Sums of squares for the gap of a qutrit chain with a matrix-product ground state

On an infinite chain with the states |0⟩, |1⟩, |2⟩, Ω has amplitudes ⋯A(s₁)A(s₂)⋯, where
A(0) = [[0,3,0], [0,0,0], [0,0,0]]
A(1) = [[1,0,0], [0,2,0], [0,0,2]]
A(2) = [[0,0,0], [0,0,3], [−2,0,0]]
In H = Σhᵢ, each h = 3P₁ + P₂ + P₃ + P₄ + P₅ + P₆ + 3P₇ acts on 3 adjacent sites. The P's project on the spans of these orthogonal vectors (squared norms in brackets):
P₁: φ₁ = |000⟩ (1); φ₂ = |001⟩ (1); φ₃ = |002⟩ (1); φ₄ = |010⟩ (1); φ₅ = |020⟩ (1); φ₆ = |100⟩ (1); φ₇ = |200⟩ (1); φ₈ = |222⟩ (1)
P₂: φ₉ = |011⟩ − 2|101⟩ (5); φ₁₀ = 2|011⟩ + |101⟩ − 10|110⟩ (105)
P₃: φ₁₁ = |012⟩ − |021⟩ (2); φ₁₂ = |012⟩ + |021⟩ − 4|102⟩ (18)
P₄: φ₁₃ = |022⟩ + 18|111⟩ + 8|202⟩ + 8|220⟩ (453)
P₅: φ₁₄ = |112⟩ − 3|121⟩ + 2|211⟩ (14)
P₆: φ₁₅ = |120⟩ − |201⟩ (2); φ₁₆ = |120⟩ + |201⟩ − 4|210⟩ (18)
P₇: φ₁₇ = |122⟩ − |212⟩ (2); φ₁₈ = |122⟩ + |212⟩ − 4|221⟩ (18)
Bound the bulk gap Δ.

All bounds are rounded outwards (lower ones down, upper ones up). The percentage width comes from the printed bounds.

The entries of A(s₁)A(s₂)A(s₃) give the 3-site states that occur in Ω:
(1,1): −18|022⟩ + |111⟩
(1,2): 12|011⟩ + 6|101⟩ + 3|110⟩
(1,3): 18|012⟩ + 18|021⟩ + 9|102⟩
(2,1): −12|122⟩ − 12|212⟩ − 6|221⟩
(2,2): 8|111⟩ − 18|220⟩
(2,3): 12|112⟩ + 12|121⟩ + 12|211⟩
(3,1): −8|112⟩ − 4|121⟩ − 2|211⟩
(3,2): −12|120⟩ − 12|201⟩ − 6|210⟩
(3,3): 8|111⟩ − 18|202⟩
They span 9 of 27 dimensions. Products of length 3 span all 3×3 matrices and 4 sites have exactly 9 zero-energy states. So on any longer stretch those differ only by their end indices, and Ω is the infinite chain's only one.

The transfer map E(X) = ΣA(s)XA(s)ᵀ is [[1,9,0], [0,4,9], [4,0,4]] on X₁₁,X₂₂,X₃₃, 2 on X₁₂ (likewise transposed) and [[2,0], [−6,4]] on X₁₃,X₃₂ (likewise transposed). From (x − 2)⁴(x − 4)²(x − 10)(x² + x + 34) = 0 its top eigenvalue is λ = 10, with left eigenvector L = diag(4, 6, 9) and right R = diag(3, 3, 2). The next in modulus is 5.83e^(±0.53πi), so the correlation length is 1.85.

Upper bound. Superpose, with phases zˣ = e^(ikx), the states in which site x has B in place of A, where B(0) = 4e₁₂, B(1) = e₁₁ + e₂₂, B(2) = −e₃₁ in matrix units eᵢⱼ. A term of H feels only the copies with B under it, and each φ with N ≠ 0 contributes:
φ | N = ⟨φ|BAA + zABA + z²AAB⟩ | weight × tr(N†LNR)/‖φ‖²
φ₉ | (4−10z)e₁₂ | 1392/5 − 192 cos k
φ₁₀ | (8−10z−25z²)e₁₂ | 3156/35 + (272/7) cos k − (320/7) cos 2k
φ₁₁ | 9ze₁₃ | 324
φ₁₂ | (12−39z)e₁₃ | 740 − 416 cos k
φ₁₃ | (−6+18z+9z²)e₁₁ + (72−120z²)e₂₂ + (−72−192z)e₃₃ | 2460.64 + 1101.46 cos k − 689.483 cos 2k
φ₁₄ | (−12+6z)e₂₃ + (−2+2z+4z²)e₃₁ | 1404/7 − 108 cos k − (216/7) cos 2k
φ₁₅ | (6+10z−10z²)e₃₂ | 3186 − 1080 cos k − 1620 cos 2k
φ₁₆ | (6+2z+10z²)e₃₂ | 210 + 96 cos k + 180 cos 2k
φ₁₇ | −6e₂₁ | 972
φ₁₈ | (−6+12z+12z²)e₂₁ | 972 + 432 cos k − 432 cos 2k
The sum 9434 − 127.7 cos k − 2638 cos 2k, over λ³tr(LR) = 48000, is the energy per site: 0.2515 at k = π/2. Less their component 41/80 along Ω, copies 0,1,2,3 sites apart overlap by 0.256, −57/6400, −0.123, 0.0153, and the Fourier sum of all overlaps is the squared norm per site, 0.6177. So Δ ≤ 0.408. The single mode Σₓe^(ikx)(Oₓ − ⟨O⟩)Ω with O = |0⟩⟨0| and k = π/2 gives 0.537. Optimizing B on 1, 2, 3, 4 sites (18, 54, 162, 486 parameters, 2 s) gives Δ ≤ 0.397, 0.377, 0.345, 0.339 at k = 25π/48.

Lower bounds. Let εₘ be the least nonzero level of m consecutive terms with open ends. Terms more than 2 apart commute, so their products are ≥ 0, and ‖h‖ ≤ 3. Squaring the block and adding its translates, as Knabe did, then gives Δ ≥ (mεₘ − 2² × 3)/(m − 2), which no length below makes positive. More flexibly, a semidefinite program makes Σᵢⱼhᵢhⱼ/(m − |i − j|) − γΣhᵢ/m + Y⊗1 − 1⊗Y ≥ 0 on the block, where Y acts on the excited states of m − 1 terms, within each class of strings that they connect. Over all translates Y cancels and only distant products are missing, so H² ≥ γH and Δ ≥ γ.
m | largest matrix | εₘ ≥ | unknowns in Y | γ | seconds
3 | 31 | 0.2563 | 218 | fails (≈ −0.46) | 0.2
4 | 90 | 0.2600 | 2115 | 0.102 | 4
5 | 252 | 0.2815 | – | not run | 0.3

What mattered at m = 4. Each version of that inequality is limited by a worst block state (uncertified), whose products at distance 0, 1, … add up to about the best γ, in units of its energy. With Y = 0 it has 46, 20, 22, 12% of its energy on successive terms, whereas Y forces equal shares.
version | % of its energy in the leading parts of h | products by distance | γ
Y = 0 | P₄: 46, P₇: 18, P₆: 17, P₅: 11, the rest: 8 | 1.454, −0.248, −1.703, 0.085 | none
no products beyond distance 2 | P₄: 35, P₇: 19, P₆: 18, P₁: 11, the rest: 17 | 1.610, −0.804, −0.943 | none
full | P₄: 36, P₆: 28, P₇: 13, P₃: 9, the rest: 14 | 1.365, −0.366, −0.985, 0.089 | 0.102
The best trial state puts 1, 3, 11, 32, 4, 35, 14% of its energy in P₁, P₂, P₃, P₄, P₅, P₆, P₇.

So 0.102 ≤ Δ ≤ 0.339, a width of 70% of the upper bound. A ring of 9 sites has gap 0.400 (uncertified), but these bounds are for the infinite chain.